At which order in the interaction does each density-matrix bound fail? H₂PCN, (6e, 6o)

The model geometry is Cs, with these bond lengths in Å: C–N 1.16; C–P 1.79; each P–H 1.38. Angles: N–C–P 180°, H1–P–C 97°, H1–P–H2 97°. H is the Coulomb Hamiltonian of 6 electrons in the 6 active orbitals of a ¹A′ CASSCF/cc-pVDZ solution, with 12 inner orbitals (10 a′, 2 a″) kept full. The orbitals listed are the canonical Hartree–Fock orbitals of this H. This finite model is defined by its integrals in double precision, and its lower bounds say nothing about the continuum.

Orbitals (Cs labels; main atomic weights):
1 (a′): σ(C–P); P 3p 37%, C 2s 33%
2 (a″): π(C–N); N 2p 51%, C 2p 48%
3 (a′): π(C–N); N 2p 54%, C 2p 46%
4 (a″): π*(C–N); C 2p 50%, N 2p 48%
5 (a′): π*(C–N); C 2p 52%, N 2p 45%
6 (a′): σ*(C–P); P 3p 48%, C 2s 22%

The determinant Φ with occupations |222000⟩ lies at −434.2025 hartree. E is H's lowest singlet eigenvalue, in millihartree (mEh) from there, and −E will be called the correlation energy. Now let F be Φ's Fock operator and H(λ) = F + λ(H − F), with integrals again in double precision. E(λ) is its lowest singlet eigenvalue minus ⟨Φ|H(λ)|Φ⟩. How do the lower bounds on E(λ)/λ² depend on λ?

Energy bounds are rounded outwards (lower ones down, upper ones up). The gaps and percentages that follow come from the printed numbers.

⟨H⟩ is linear in the one- and two-electron density matrices (the moments), so its minimum under conditions that every state obeys is a lower bound, here certified in interval arithmetic. The minimizing moments are called the optimum. With annihilators a, occupations n = a†a and their total N, ⟨B†B⟩ ≥ 0 for any linear combination B of monomials aa (D), a†a† (Q) or a†a (G). For aaa (T1) or a†aa (T2), the three-electron terms cancel in ⟨B†B + BB†⟩ ≥ 0. The moments are spin-invariant, and obey the sum rules ⟨X(N − 6)⟩ = ⟨XS_z⟩ = 0 for X = 1 or a†a.

The orbital energies are −720, −480, −479, 307, 320, 483 mEh. As λ → 0, E/λ² tends to the MP2 energy. In it, moving electrons i,j → a,b gives −c(x² + y² − xy)/Δ, with the repulsion integrals x = (i,a|j,b) and y = (i,b|j,a), the rise Δ in orbital energies, and c = 1, 2 or 4 orderings of the indices. The largest terms are:
2,3 → 4,5: (2,4|3,5) = −129 and (2,5|3,4) = −16, so −4×(129² + 16² − 129×16)/1586 = −37.4
2,2 → 4,4: (2,4|2,4) = 161, so −161²/1574 = −16.5
3,3 → 5,5: (3,5|3,5) = 160, so −160²/1598 = −16.0
1,1 → 6,6: (1,6|1,6) = 132, so −132²/2406 = −7.2
1,2 → 4,6: (1,4|2,6) = −18 and (1,6|2,4) = −46, so −4×(18² + 46² − 18×46)/1990 = −3.2
1,3 → 5,6: (1,5|3,6) = 18 and (1,6|3,5) = 45, so −4×(18² + 45² − 18×45)/2002 = −3.1
1,1 → 4,4: (1,4|1,4) = 43, so −43²/2054 = −0.9
From unrounded integrals, all terms add up to −85.78 (uncertified).

Bounds on E/λ², from above by the numerically exact full-CI state Ψ, with each gap as a share of that correlation energy. Pauli caps each spin orbital at one electron, and – was not solved.
λ | weight of Φ | upper | D+Pauli | DQ | DG | DQG | DQG+T1 | DQG+T1+T2
1/32 | 0.99995 | −86.1315 | −13043 (15043%) | −309 (259%) | −93.35 (8.4%) | −88.45 (2.7%) | −86.2620 (0.15%) | –
1/16 | 0.99980 | −86.4856 | −7010 (8005%) | −311 (260%) | −93.81 (8.5%) | −88.86 (2.7%) | −86.6238 (0.16%) | –
1/8 | 0.9992 | −87.2073 | −4004 (4491%) | −314 (260%) | −94.74 (8.6%) | −89.72 (2.9%) | −87.3757 (0.19%) | −87.2096 (0.0026%)
1/4 | 0.9966 | −88.7137 | −2510 (2729%) | −322 (263%) | −96.75 (9.1%) | −91.58 (3.2%) | −89.003 (0.33%) | −88.7302 (0.019%)
1/2 | 0.9853 | −92.0762 | −1757 (1808%) | −351 (281%) | −101.43 (10%) | −96.00 (4.3%) | −92.869 (0.86%) | −92.2019 (0.14%)
1 | 0.927 | −101.733 | −1319 (1197%) | −420 (313%) | −115.43 (13%) | −109.44 (7.6%) | −104.61 (2.8%) | −102.609 (0.86%)
2 | 0.190 | −185.401 | −994 (436%) | −576 (211%) | −197.04 (6.3%) | −194.06 (4.7%) | −187.94 (1.4%) | −186.030 (0.34%)
−1/2 | 0.9887 | −80.5814 | −2182 (2608%) | −289 (259%) | −86.91 (7.9%) | −82.95 (2.9%) | −81.239 (0.82%) | −80.6134 (0.040%)
−1 | 0.960 | −75.8319 | −1443 (1803%) | −279 (268%) | −82.34 (8.6%) | −79.13 (4.3%) | −77.691 (2.5%) | −75.9994 (0.22%)
seconds at λ = 1 | – | – | 0.03 | 0.05 | 0.07 | 0.08 | 0.2 | 0.7

If a gap in E goes as λᵖ, then doubling λ multiplies the gap in E/λ² by 2ᵖ⁻².
conditions | λ | p
D+Pauli | 1/32 to 1/16 | 2 + log₂(6923.5144/12956.8685) = 1.1
DQ | 1/32 to 1/16 | 2 + log₂(224.5144/222.8685) = 2.0
DG | 1/32 to 1/16 | 2 + log₂(7.3244/7.2185) = 2.0
DQG | 1/32 to 1/16 | 2 + log₂(2.3744/2.3185) = 2.0
DQG+T1 | 1/32 to 1/16 | 2 + log₂(0.1382/0.1305) = 2.1
DQG+T1+T2 | 1/8 to 1/4 | 2 + log₂(0.0165/0.0023) = 4.8
To judge by these couplings: D+Pauli fails already at first order; DQ, DG, DQG and DQG+T1 get the second-order (MP2) term wrong; DQG+T1+T2 has an error that falls much faster than λ².

An eigenvalue is the least value of a condition's mean square over B with coefficients of norm 1. These are uncertified, like the moments below (– if above −10⁻⁵).
λ | 1/8 | 1/4 | 1/2 | 1 | 2 | −1/2 | −1
G at the DQ optimum | −0.018 | −0.073 | −0.29 | −0.96 | −2.0 | −0.17 | −0.48
T1 at the DQG optimum | −0.00005 | −0.00024 | −0.0011 | −0.0047 | −0.045 | −0.00043 | −0.0013
T2 at the DQG optimum | −0.00007 | −0.00031 | −0.0014 | −0.0068 | −0.083 | −0.00061 | −0.0019

At λ = 1/4, the DQ optimum violates G, for example on orbitals 1 [σ(C–P)] and 6 [σ*(C–P)]. Take B₁ = a†₆↓a₁↓ and B₂ = a†₁↑a₆↑.
rounded mean of | Ψ | DQ
B₁†B₁ = n₁↓(1−n₆↓) = n₁↓ − n₁↓n₆↓ | 0.9996 | 0.9944
B₂†B₂ = (1−n₁↑)n₆↑ = n₆↑ − n₁↑n₆↑ | 0.0003 | 0.0011
B₁†B₂ = a†₁↓a₆↓a†₁↑a₆↑ = a†₁↑a†₁↓a₆↓a₆↑ | −0.0149 | −0.0711
In the last column the cross term's size exceeds the Cauchy–Schwarz limit √(0.9944×0.0011) = 0.0331. For B = B₁ + 9B₂, ⟨B†B⟩ = 0.9944 + 81×0.0011 − 18×0.0711 = −0.1963, against 0.7557 in Ψ.

At λ = 1/4, the DQG optimum violates T1, for example on orbitals 1 [σ(C–P)], 2 [π(C–N)], 4 [π*(C–N)] and 6 [σ*(C–P)]. Take B₁ = a₆↑a₂↑a₁↓ and B₂ = a₄↑a₂↓a₂↑ (braces are anticommutators).
rounded mean of | Ψ | DQG
{B₁†, B₁} = n₁↓n₂↑n₆↑ + (1−n₁↓)(1−n₂↑)(1−n₆↑) = 1 − n₁↓ − n₂↑ − n₆↑ + n₁↓n₂↑ + n₁↓n₆↑ + n₂↑n₆↑ | 0.00011 | 0.00005
{B₂†, B₂} = n₂↑n₂↓n₄↑ + (1−n₂↑)(1−n₂↓)(1−n₄↑) | 0.00005 | −0.00002
{B₁†, B₂} = −[n₂↑ + (1−n₂↑)]a†₁↓a†₆↑a₄↑a₂↓ = −a†₁↓a†₆↑a₄↑a₂↓ | −0.00004 | −0.00011
The last column's −0.00002 for B₂ is already impossible, and the cross term makes it worse. For B = B₁ + B₂, ⟨B†B + BB†⟩ = 0.00005 − 0.00002 − 2×0.00011 = −0.00019, against 0.00008 in Ψ.

At λ = 2, the DQ optimum violates G, for example on orbitals 1 [σ(C–P)], 3 [π(C–N)], 5 [π*(C–N)] and 6 [σ*(C–P)]. Take B₁ = a†₆↓a₅↓ and B₂ = a†₁↑a₃↑.
rounded mean of | Ψ | DQ
B₁†B₁ = n₅↓(1−n₆↓) = n₅↓ − n₅↓n₆↓ | 0.360 | 0.021
B₂†B₂ = (1−n₁↑)n₃↑ = n₃↑ − n₁↑n₃↑ | 0.115 | 0.004
B₁†B₂ = a†₅↓a₆↓a†₁↑a₃↑ = a†₁↑a†₅↓a₆↓a₃↑ | −0.149 | −0.450
In the last column the cross term's size exceeds the Cauchy–Schwarz limit √(0.021×0.004) = 0.009. For B = B₁ + B₂, ⟨B†B⟩ = 0.021 + 0.004 − 2×0.450 = −0.875, against 0.177 in Ψ.

At λ = 2, the DQG optimum violates T1, for example on orbitals 2, 3 [π(C–N)] and 4 [π*(C–N)]. Take B₁ = a₄↓a₄↑a₃↑ and B₂ = a₃↑a₂↓a₂↑.
rounded mean of | Ψ | DQG
{B₁†, B₁} = n₃↑n₄↑n₄↓ + (1−n₃↑)(1−n₄↑)(1−n₄↓) = 1 − n₃↑ − n₄↑ − n₄↓ + n₃↑n₄↑ + n₃↑n₄↓ + n₄↑n₄↓ | 0.352 | 0.475
{B₂†, B₂} = n₂↑n₂↓n₃↑ + (1−n₂↑)(1−n₂↓)(1−n₃↑) | 0.336 | 0.195
{B₁†, B₂} = [n₃↑ + (1−n₃↑)]a†₄↑a†₄↓a₂↓a₂↑ = a†₄↑a†₄↓a₂↓a₂↑ | −0.335 | −0.332
In the last column the cross term's size exceeds the Cauchy–Schwarz limit √(0.475×0.195) = 0.304. For B = 2B₁ + 3B₂, ⟨B†B + BB†⟩ = 4×0.475 + 9×0.195 − 12×0.332 = −0.329, against 0.412 in Ψ.

At λ = −1, the DG optimum violates Q, for example on orbitals 1 [σ(C–P)], 3 [π(C–N)] and 5 [π*(C–N)]. Take B₁ = a†₅↑a†₅↓, B₂ = a†₃↑a†₃↓ and B₃ = a†₁↑a†₁↓.
rounded mean of | Ψ | DG
B₁†B₁ = (1−n₅↑)(1−n₅↓) = 1 − n₅↑ − n₅↓ + n₅↑n₅↓ | 0.9714 | 0.9703
B₂†B₂ = (1−n₃↑)(1−n₃↓) = 1 − n₃↑ − n₃↓ + n₃↑n₃↓ | 0.0071 | 0.0072
B₃†B₃ = (1−n₁↑)(1−n₁↓) = 1 − n₁↑ − n₁↓ + n₁↑n₁↓ | 0.0025 | 0.0028
B₁†B₂ = a₅↓a₅↑a†₃↑a†₃↓ = a†₃↑a†₃↓a₅↓a₅↑ | 0.0823 | 0.0907
B₁†B₃ = a₅↓a₅↑a†₁↑a†₁↓ = a†₁↑a†₁↓a₅↓a₅↑ | 0.0170 | 0.0410
B₂†B₃ = a₃↓a₃↑a†₁↑a†₁↓ = a†₁↑a†₁↓a₃↓a₃↑ | 0.0018 | −0.0009
For B = B₁ − 6B₂ − 5B₃, the last column gives ⟨B†B⟩ = 0.9703 + 36×0.0072 + 25×0.0028 − 12×0.0907 − 10×0.0410 − 60×0.0009 = −0.2529, against 0.2399 in Ψ.

The DQ gap is 23 times the DG gap with repulsion (λ = 1), and 31 times it with attraction (λ = −1).